Sturmian bounds for H₉⁸⁺ as an evenly spaced chain

Nuclei 1–9, each of charge 1, are fixed on the z axis at 0, 0.6, 1.2, 1.8, 2.4, 3, 3.6, 4.2 and 4.8. An electron in ℝ³, at distances r₁, …, r₉ from them, has H = −½Δ − 1/r₁ − … − 1/r₉ in atomic units. We enclose its ground energy E.

Bounds are rounded outwards (lower ones down, upper ones up), and the ratios Mv/v up for E's lower bound and down for its upper one. Gaps and percentages of −E come from the printed bounds.

The point group D∞h makes the sites within {1,9}, {2,8}, {3,7} and {4,6} equivalent. The table gives the distances Rᵢⱼ, the potential of the other charges Zⱼ, and ⟨H⟩ (rounded up) in each nucleus's own 1s orbital. Distances, overlaps and matrices are shown rounded, but used unrounded.
site | to 1,9 | to 2,8 | to 3,7 | to 4,6 | to 5 | Σ Zⱼ/Rᵢⱼ | 1s energy
1 | 4.8 | 0.6, 4.2 | 1.2, 3.6 | 1.8, 3 | 2.4 | 4.53 | −4.00
2 | 0.6, 4.2 | 3.6 | 0.6, 3 | 1.2, 2.4 | 1.8 | 5.99 | −4.65
3 | 1.2, 3.6 | 0.6, 3 | 2.4 | 0.6, 1.8 | 1.2 | 6.58 | −5.08
4 | 1.8, 3 | 1.2, 2.4 | 0.6, 1.8 | 1.2 | 0.6 | 6.86 | −5.32
5 | 2.4 (×2) | 1.8 (×2) | 1.2 (×2) | 0.6 (×2) | – | 6.94 | −5.39
Site 5 gives E ≤ −5.39, and merging all 9 units of charge gives E ≥ −40.5.

In the inner product of −½Δ + k²/2, k/rᵢ = Σₙ Pᵢₙ/n, where Pᵢₙ projects on the n² Sturmians of shell n about site i (hydrogen orbitals, all with exponent k). So H ≥ −k²/2 exactly when K = Σ ZᵢPᵢₙ/n is at most k (Birman–Schwinger). Past shell N, replacing 1/n by 1/(N+1) raises K and gives a lower bound on E, while replacing it by 0 gives an upper bound. As Σₙ Pᵢₙ = 1, either leaves a finite matrix.

For N = 1, K ≤ 4.5 + ½Σ ZᵢPᵢ₁, and that sum's nonzero eigenvalues are those of Mᵢⱼ = S(Rᵢⱼ)Zⱼ, with the overlap S(R) = (1+kR)e^(−kR). For a positive v, the top one lies between the least and greatest (Mv)ᵢ/vᵢ (Collatz–Wielandt). At k = 5.3, S(0.6) = 0.174, S(1.2) = 0.013, S(1.8) = 0.00076 and the rest are under 0.0005. Here are M, with its columns summed over equivalent sites, and a v:
M | 1,9 | 2,8 | 3,7 | 4,6 | 5 | v | Mv/v
1 | 1.000 | 0.174 | 0.013 | 0.001 | <0.001 | 1 | 1.188
2 | 0.174 | 1.000 | 0.174 | 0.013 | 0.001 | 1 | 1.362
3 | 0.013 | 0.174 | 1.000 | 0.175 | 0.013 | 1 | 1.374
4 | 0.001 | 0.013 | 0.175 | 1.013 | 0.174 | 1 | 1.375
5 | <0.001 | 0.002 | 0.025 | 0.348 | 1 | 1 | 1.375
So K ≤ 4.5 + 1.375/2 ≤ 5.3, and E ≥ −14.045.
For the upper bound, K ≥ Σ ZᵢPᵢ₁. At k = 2.45, S(0.6) = 0.568, S(1.2) = 0.208, S(1.8) = 0.066, S(2.4) = 0.019, S(3) = 0.0054, S(3.6) = 0.0015 and the rest are under 0.0005. Here are M, with its columns summed over equivalent sites, and a v:
M | 1,9 | 2,8 | 3,7 | 4,6 | 5 | v | Mv/v
1 | 1.000 | 0.568 | 0.210 | 0.071 | 0.019 | 3 | 2.677
2 | 0.568 | 1.001 | 0.573 | 0.228 | 0.066 | 5 | 2.614
3 | 0.210 | 0.573 | 1.019 | 0.634 | 0.208 | 7 | 2.480
4 | 0.071 | 0.228 | 0.634 | 1.208 | 0.568 | 8 | 2.499
5 | 0.038 | 0.132 | 0.417 | 1.136 | 1 | 8 | 2.596
So K reaches 2.480 ≥ 2.45, and E ≤ −3.00125.

More shells, with k tuned, give these bounds in interval arithmetic. Only functions invariant under D∞h are needed, as the ground state is positive.
N | functions | tail 9/(N+1) | lower | upper | gap/(−E) | time
1 | 5 | 9/2 | −13.5 | −3.1 | 155% | 20 ms
2 | 14 | 3 | −8.81 | −4.25 | 68% | 20 ms
3 | 28 | 9/4 | −7.55 | −5.20 | 35% | 20 ms
4 | 46 | 9/5 | −7.07 | −5.78 | 19% | 20 ms
6 | 96 | 9/7 | −6.81 | −6.45 | 5.4% | 60 ms
8 | 164 | 1 | −6.752 | −6.651 | 1.5% | 80 ms
12 | 354 | 9/13 | −6.735 | −6.715 | 0.30% | 0.2 s
16 | 616 | 9/17 | −6.7314 | −6.7248 | 0.098% | 0.7 s
20 | 950 | 3/7 | −6.7304 | −6.7271 | 0.049% | 1.4 s
From N = 12 to 20 the gap falls like N^−3.5. The upper bound passes site 5's −5.39 by N = 4. An uncertified Ritz calculation in 387 Gaussians gives −6.7291.

A cut only misprices the weight beyond it. Here, uncertified, are the N = 20 trial state's weights ⟨Pᵢₙ⟩ in percent, the Gaussians' ⟨1/rᵢ⟩ = −∂E/∂Zᵢ, and the same derivative of the N = 2 lower bound.
site | n=1 | 2 | 3 | 4 | 5 | 6 | 7 | n>7 | ⟨1/rᵢ⟩ | at N=2
1 | 0.6 | 3.0 | 8.4 | 15.1 | 19.6 | 18.8 | 13.8 | 20.7 | 0.465 | 1.18
2 | 4.4 | 10.4 | 18.0 | 20.8 | 18.5 | 12.4 | 6.8 | 8.7 | 0.665 | 1.37
3 | 16.1 | 21.5 | 23.7 | 17.0 | 11.1 | 5.0 | 2.5 | 3.1 | 0.997 | 1.63
4 | 33.8 | 29.9 | 20.9 | 7.8 | 4.7 | 1.0 | 0.9 | 1.0 | 1.38 | 1.86
5 | 43.0 | 32.5 | 17.7 | 3.1 | 2.7 | <0.1 | 0.5 | 0.5 | 1.55 | 1.95
So ⟨−½Δ⟩ ≈ −6.729 + 2×0.465 + 2×0.665 + 2×0.997 + 2×1.38 + 1.55 ≈ 1.8. Cutting only some sites from 16 shells to 2 drops the lower bound from −6.732 to −7.480 for {1,9} (11% of −E), −7.222 for {2,8} (7.3%), −6.985 for {3,7} (3.8%), −6.836 for {4,6} (1.5%) and −6.755 for {5} (0.34%).

Multiplying every length by t, at N = 16, with the nuclear repulsion U ≥ 27.43/t:
t | E | gap/(−E) | E + U at least
0.25 | [−16.7833, −16.7801] | 0.019% | 92.9
0.5 | [−10.9227, −10.9186] | 0.038% | 43.9
0.75 | [−8.2732, −8.2679] | 0.064% | 28.3
1 | [−6.7314, −6.7248] | 0.098% | 20.6
1.25 | [−5.7118, −5.7037] | 0.14% | 16.2
1.5 | [−4.9829, −4.9731] | 0.20% | 13.3
2 | [−4.004, −3.989] | 0.38% | 9.71
E rises with t (Lieb–Simon), so each row's lower bound holds out to the next, starting from −40.5 at t = 0. That keeps E + U above hydrogen's −0.5 for all t ≤ 2.